Is there a complete gap above band 2 of a hexagonal lattice with space group P3̄m1?

An atom in the infinite continuum has H = −∇² + V with

V = −0.5 cos z + 0.2 [cos(x + z) + cos(y − z) + cos(x − y − z)].

The coordinates are the phases bᵢ·r of the cell's reciprocal basis, so ∇² = ∂x² + ∂x∂y + ∂y² + 0.25∂z², with energies in units of ħ²b₁²/2m. Reciprocal vectors G = (h, j, l) have integer entries, and |G|² = h² + hj + j² + 0.25l². Bound Δ = min E₃(k) − max E₂(k), over the whole Brillouin zone of the primitive cell. Γ is the point k = 0.

Bounds are rounded outwards (lower ones down, upper ones up), and squared distances are rounded up. Percentages and bounds on Δ come from the printed numbers, unless marked “before rounding” or “by slope”.

Term by term V ≥ −(0.5×1 + 0.2×3) = −1.1, and subdividing the cell proves V ≥ v = −0.955. Treated as separate oscillators (uncertified), the wells give Δ ≈ 0.66.

well at (in units of π) | per primitive cell | V | curvatures κ | quanta √(2κ) | lowest level
(2/3, 4/3, 0.18) | 2 | −0.954 | 0.239, 0.267, 0.267 | 0.691, 0.731, 0.731 | 0.123
(0, 0, 1) | 1 | −0.100 | 0.0250, 0.300, 0.300 | 0.224, 0.775, 0.775 | 0.787

Symmetry and time reversal leave 1/12 of the zone, a polyhedron with corners A = (0, 0, 1/2), A′ = (0, 0, −1/2), L = (1/2, 0, 1/2), L′ = (1/2, 0, −1/2), H = (1/3, 1/3, 1/2) and H′ = (1/3, 1/3, −1/2), where |k|² ≤ 19/48. Plane waves up to a cutoff give upper bounds. On the rest H(k) ≥ d(G) = (|G| − |k|max)² − 0.955. If every d exceeds 0.6, subtracting Σ V|G⟩⟨G|V/(d − 0.6) over them (Schur) gives a lower matrix, whose levels below 0.6 are lower bounds at every k. Where a coarse search puts the edges, the two matrices give:

G² up to | waves | least d | E₂ at (1/4, 0, 0) | E₃ at K = (1/3, 1/3, 0)
2 | 35 | (√2.25 − 0.629)² − 0.955 ≈ −0.2 | ≤ 0.1279, no lower bound | ≤ 0.1879, no lower bound
3.25 | 67 | (√4 − 0.629)² − 0.955 ≈ 0.9 | [0.0983, 0.1221] | [0.1508, 0.1777]
5.25 | 135 | (√6.25 − 0.629)² − 0.955 ≈ 2.5 | [0.119560, 0.119604] | [0.17320, 0.17337]
9.25 | 301 | (√10 − 0.629)² − 0.955 ≈ 5.5 | [0.1195853, 0.1195862] | [0.1732680, 0.1732704]

With 301 waves, the symmetry points and corners show that Δ ≤ 0.1733 − 0.1008 = 0.0725:

k | levels for V = 0 | lower bands, roughly | E₂ | E₃
Γ | 0, 1/4 (×2) | −0.316 | [0.1008, 0.1009] | [0.3746, 0.3747]
A | 1/16 (×2), 9/16 (×2) | −0.315 | [0.0793, 0.0794] | [0.5177, 0.5178]
M = (1/2, 0, 0) | 1/4 (×2), 1/2 (×4) | −0.130 | [−0.0268, −0.0267] | [0.3190, 0.3191]
L | 5/16 (×4) | −0.129 | [−0.0254, −0.0253] | [0.3089, 0.3090]
K = (1/3, 1/3, 0) | 1/3 (×3) | −0.053 | [−0.0531, −0.0530] | [0.1732, 0.1733]
H | 19/48 (×6) | −0.052 | [−0.0525, −0.0524] | [0.1778, 0.1779]

In between, use that H(k) − |k|² is affine in k. Cut the domain into eight cells and freeze the two lowest states of each centre. Their top Ritz value is at least E₂ and convex in k, so the corners prove E₂ ≤ 0.3680:

corners (worst 6 cells) | top Ritz value there
(1/6, 1/6, 0), A′, L′, H′ | 0.1786, 0.3680, 0.0711, 0.0774
A, A′, L′, (1/6, 1/6, 0) | 0.3150, 0.1710, 0.3059, 0.1539
A, L, (1/4, 0, 0), (1/6, 1/6, 0) | 0.2102, 0.1767, 0.1502, 0.1616
(1/6, 1/6, 0), L, L′, H′ | 0.2042, 0.0696, 0.0345, 0.0667
(1/6, 1/6, 1/2), L, H, (1/6, 1/6, 0) | 0.1645, 0.0198, −0.0045, 0.1921
A, L, (1/6, 1/6, 1/2), (1/6, 1/6, 0) | 0.1913, 0.1680, 0.1200, 0.1833

For E₃, cut the domain afresh, and in each cell add to the lower matrix a large multiple of the projector on the centre's two lowest states. That has rank two, so the least eigenvalue μ is still at most E₃. For any point c, μ − |k − c|² is concave in k, so its least value at the corners bounds the whole cell. With rounded entries this gives E₃ ≥ 0.0795:

corners (worst 6 cells) | μ there | c | squared distance to c | least difference
(1/6, 1/6, 0), L, H, H′ | 0.2396, 0.2606, 0.1446, 0.1401 | (0.33, 0.33, −0.01) | 0.0801, 0.1468, 0.0651, 0.0601 | 0.0795
(1/6, 1/6, 0), A′, L′, H′ | 0.2734, 0.3410, 0.2343, 0.1252 | (0.27, 0.27, −0.5) | 0.0946, 0.2187, 0.0637, 0.0121 | 0.1131
A, L, L′, (1/6, 1/6, 0) | 0.2777, 0.1958, 0.2197, 0.2913 | (0.33, 0, 0.05) | 0.1596, 0.0796, 0.1046, 0.0279 | 0.1151
A, L, H, (1/6, 1/6, 0) | 0.3381, 0.2145, 0.1277, 0.2691 | (0.27, 0.27, 0.5) | 0.2187, 0.0637, 0.0121, 0.0946 | 0.1156
(1/4, 0, 0), A′, L′, (1/6, 1/6, 0) | 0.2916, 0.4595, 0.1225, 0.2906 | L′ | 0.1250, 0.2500, 0, 0.1459 | 0.1225
(1/6, 1/6, 0), (5/12, 1/6, 0), L′, H′ | 0.2370, 0.2388, 0.3037, 0.1275 | (0.31, 0.31, −0.44) | 0.1101, 0.0651, 0.0742, 0.0026 | 0.1249

Conversely, E₂ ≥ 0.1221 at (5/32, 1/8, 0), found by the bisection below, and E₃ ≤ 0.1732704 at K = (1/3, 1/3, 0), so Δ ≤ 0.0511704. The slack is the distance to that, as a share of its size. Now bisect the worst cell repeatedly, each half keeping its parent's bound if that is better. Here the corner values and distances aren't rounded. For comparison, the last column uses only that √(E + 0.955) has slope at most 1 in k, with at least as many cells.

cells | max E₂ ≤ | min E₃ ≥ | Δ ≥ | slack | time | Δ ≥, by slope
3 + 3 | 0.5974 | −0.0248 | −0.6222 | 1316% | 0.2 s | −1.7918
8 + 8 | 0.3680 | 0.0798 | −0.2882 | 663% | 0.7 s | −1.2627
40 + 40 | 0.1787 | 0.1391 | −0.0396 | 177% | 3.7 s | −0.6227
200 + 200 | 0.1363 | 0.1706 | 0.0343 | 33% | 21 s | −0.3139
800 + 800 | 0.1232 | 0.1732 | 0.0500 | 2.3% | 79 s | −0.1382

So 0.0500 ≤ Δ ≤ 0.0511704, and the gap is complete. Before rounding, the cutoff's uncertainty in the two levels behind the upper bound makes up under 1% of this interval. Discarding the cells whose bounds rule them out puts the minimum within 0.063 of K = (1/3, 1/3, 0), up to symmetry. The symmetry points and corners alone overestimate Δ by at least 0.1732 − 0.1009 − 0.05118 = 0.02112. The oscillator estimate is about 13 times the gap.

The same proof at other depths gives:

V scaled by | max E₂ | min E₃ | Δ
0.25 | [0.3866, 0.3952] | [0.2683, 0.2697] | [−0.1269, −0.1169]
0.5 | [0.3120, 0.3155] | [0.2842, 0.2866] | [−0.0313, −0.0254]
0.75 | [0.2207, 0.2349] | [0.2335, 0.2361] | [−0.0014, 0.0154]
1 | [0.1221, 0.1232] | [0.1732, 0.1732704] | [0.0500, 0.0511704]

The gap opens between 0.5 and 1 times this depth.